Counting the bound states of the well e^(−r) + 4r e^(−3r)

In the continuum in three dimensions, H = −∇² + V(r) (ħ = 1, mass ½), with V(r) = −80(e^(−r) + 4r e^(−3r)). For E = 0, −20 and −40, limit the number N(ℓ) of levels below E with angular momentum ℓ, and the total Σ(2ℓ + 1)N(ℓ).

Limits and their constants are rounded outwards to the digits shown (lower ones down, upper ones up), before being turned into whole counts. The tables' limits and the percentages come from the printed numbers.

In t = ln r, N(ℓ) counts the levels of −d²/dt² − q below −λ², where λ = ℓ + ½ and q = r²(E − V). At E = 0, q = 80r²e^(−r) + 320r³e^(−3r), which peaks at r ≈ 1.5. As q ≤ 52.19 ≤ 7.5², only ℓ ≤ 6 can count (Hardy). Each nodal interval needs its own share of ∫q₊^p dt, where q₊ = max(q, 0) (Bargmann for p = 1, otherwise Glaser–Martin–Grosse–Thirring):
∫q₊ dt = 2800/27 ≈ 103.70, times 1/2, gives N ≤ 51.86/λ
∫q₊² dt = 938800/243 ≈ 3863.4, times 3/16, gives N ≤ 724.4/λ³
∫q₊⁴ dt ≈ 7528400, times 945/8192, gives N ≤ 868500/λ⁷
Solvable wells in t, with y ∝ r^b, give both limits. Pöschl and Teller's c + Ay/(1 + y)² has ⌈(√(A + b²/4) − 2√(λ² − c))/b − ½⌉ levels. A negative count means none. Interval arithmetic proves:
(a) Aimed at ℓ = 4, y = (r/1.5)^(5/4) allows q ≥ −43.04 + 376y/(1 + y)², so N ≥ ⌈15.020 − 8√(λ² + 43.04)/5⌉.
(b) Aimed at ℓ = 0, y = (r/1.3)² allows q ≥ −3.6 + 208y/(1 + y)², so N ≥ ⌈6.728 − √(λ² + 3.6)⌉.
(c) Aimed at ℓ = 0, y = (r/1.5)² allows q ≤ 240y/(1 + y)², so N ≤ ⌈7.263 − λ⌉.
The table has the three integral limits that depend on λ, which are to be rounded down, and the lettered ones, which are to be rounded up. Then come the range that all the limits prove, and the true N from a validated node count.
ℓ | p=1 | p=2 | p=4 | (a) | (b) | (c) | proved | N
0 | 103.8 | 5800 | 112000000 | 4.49 | 4.76 | 6.77 | 5–7 | 6
1 | 34.6 | 215 | 50900 | 4.25 | 4.30 | 5.77 | 5–6 | 6
2 | 20.8 | 46.4 | 1430 | 3.78 | 3.58 | 4.77 | 4–5 | 5
3 | 14.9 | 16.9 | 135 | 3.12 | 2.74 | 3.77 | 4 | 4
4 | 11.6 | 7.95 | 23.3 | 2.29 | 1.84 | 2.77 | 3 | 3
5 | 9.43 | 4.36 | 5.71 | 1.32 | 0.90 | 1.77 | 2 | 2
6 | 7.98 | 2.64 | 1.78 | 0.24 | −0.05 | 0.77 | 1 | 1
The total, 139, is bracketed by 5 + 15 + 20 + 28 + 27 + 22 + 13 = 130 and 7 + 18 + 25 + 28 + 27 + 22 + 13 = 140. For ℓ ≤ 6, Bargmann alone allows 692, and all the integrals 523. Numerically, as λ rises from ½, N drops at λ ≈ 1.5603, 2.7901, 3.9050, 4.9347, 5.8952 and 6.7982. These have Σλ ≈ 25.8835 and Σλ³ ≈ 724.293, which are 50% and 99.99% of their Lieb–Thirring limits, 51.86 and 724.4.

At E = −20, q = 20r²(−1 + 4e^(−r) + 16r e^(−3r)), which peaks at r ≈ 0.91 and vanishes at 1.61. As q ≤ 25.84 ≤ 5.5², only ℓ ≤ 4 can count. The integrals are about 32.735, 593.20 and 280240, so N ≤ 16.37/λ, 111.3/λ³ and 32330/λ⁷.
Morse's c + A(2y − y²) has ⌈(√A − √(λ² − c))/|b| − ½⌉ levels.
(a) Aimed at ℓ = 3, y = r/0.91 allows q ≥ −20.67 + 46(2y − y²), so N ≥ ⌈6.282 − √(λ² + 20.67)⌉.
(b) Aimed at ℓ = 0, y = (r/0.96)^(3/2) allows q ≥ −1.5 + 26(2y − y²), so N ≥ ⌈2.899 − 2√(λ² + 1.5)/3⌉.
(c) Aimed at ℓ = 3, y = (r/0.84)³ allows q ≤ 3.27 + 96y/(1 + y)², so N ≤ ⌈2.805 − 2√(λ² − 3.27)/3⌉ for λ² > 3.27.
(d) Aimed at ℓ = 0, y = (r/0.78)^(5/2) allows q ≤ 0.09 + 116y/(1 + y)², so N ≤ ⌈3.838 − 4√(λ² − 0.09)/5⌉.
ℓ | p=1 | p=2 | p=4 | (a) | (b) | (c) | (d) | proved | N
0 | 32.8 | 891 | 4140000 | 1.70 | 2.01 | none | 3.52 | 3–4 | 3
1 | 10.92 | 32.98 | 1900 | 1.49 | 1.60 | none | 2.67 | 2–3 | 2
2 | 6.55 | 7.13 | 52.97 | 1.09 | 1.04 | 1.66 | 1.86 | 2 | 2
3 | 4.68 | 2.60 | 5.03 | 0.54 | 0.42 | 0.81 | 1.05 | 1 | 1
4 | 3.64 | 1.23 | 0.87 | −0.12 | −0.22 | 0.06 | 0.25 | 0 | 0
The total, 26, is bracketed by 3 + 6 + 10 + 7 = 26 and 4 + 9 + 10 + 7 = 30.

At E = −40, q = 40r²(−1 + 2e^(−r) + 8r e^(−3r)), which peaks at r ≈ 0.68 and vanishes at 1.09. As q ≤ 13.33 ≤ 4.5², only ℓ ≤ 3 can count. The integrals are about 15.063, 138.98 and 17338, so N ≤ 7.532/λ, 26.06/λ³ and 2001/λ⁷.
(a) Aimed at ℓ = 2, y = (r/0.68)^(5/4) allows q ≥ −6.97 + 20(2y − y²), so N ≥ ⌈3.077 − 4√(λ² + 6.97)/5⌉.
(b) Aimed at ℓ = 0, y = (r/0.71)² allows q ≥ −0.01 + 13(2y − y²), so N ≥ ⌈1.302 − √(λ² + 0.01)/2⌉.
(c) Aimed at ℓ = 2, y = (r/0.63)⁴ allows q ≤ 3.45 + 44y/(1 + y)², so N ≤ ⌈1.233 − √(λ² − 3.45)/2⌉ for λ² > 3.45.
(d) Aimed at ℓ = 0, y = (r/0.54)³ allows q ≤ 0.14 + 68y/(1 + y)², so N ≤ ⌈2.294 − 2√(λ² − 0.14)/3⌉.
ℓ | p=1 | p=2 | p=4 | (a) | (b) | (c) | (d) | proved | N
0 | 15.1 | 209 | 257000 | 0.92 | 1.04 | none | 2.08 | 2–3 | 2
1 | 5.03 | 7.73 | 118 | 0.64 | 0.55 | none | 1.33 | 1–2 | 1
2 | 3.02 | 1.67 | 3.28 | 0.16 | 0.05 | 0.40 | 0.65 | 1 | 1
3 | 2.16 | 0.61 | 0.32 | −0.44 | −0.45 | −0.25 | −0.02 | 0 | 0
The total, 10, is bracketed by 2 + 3 + 5 = 10 and 3 + 6 + 5 = 14.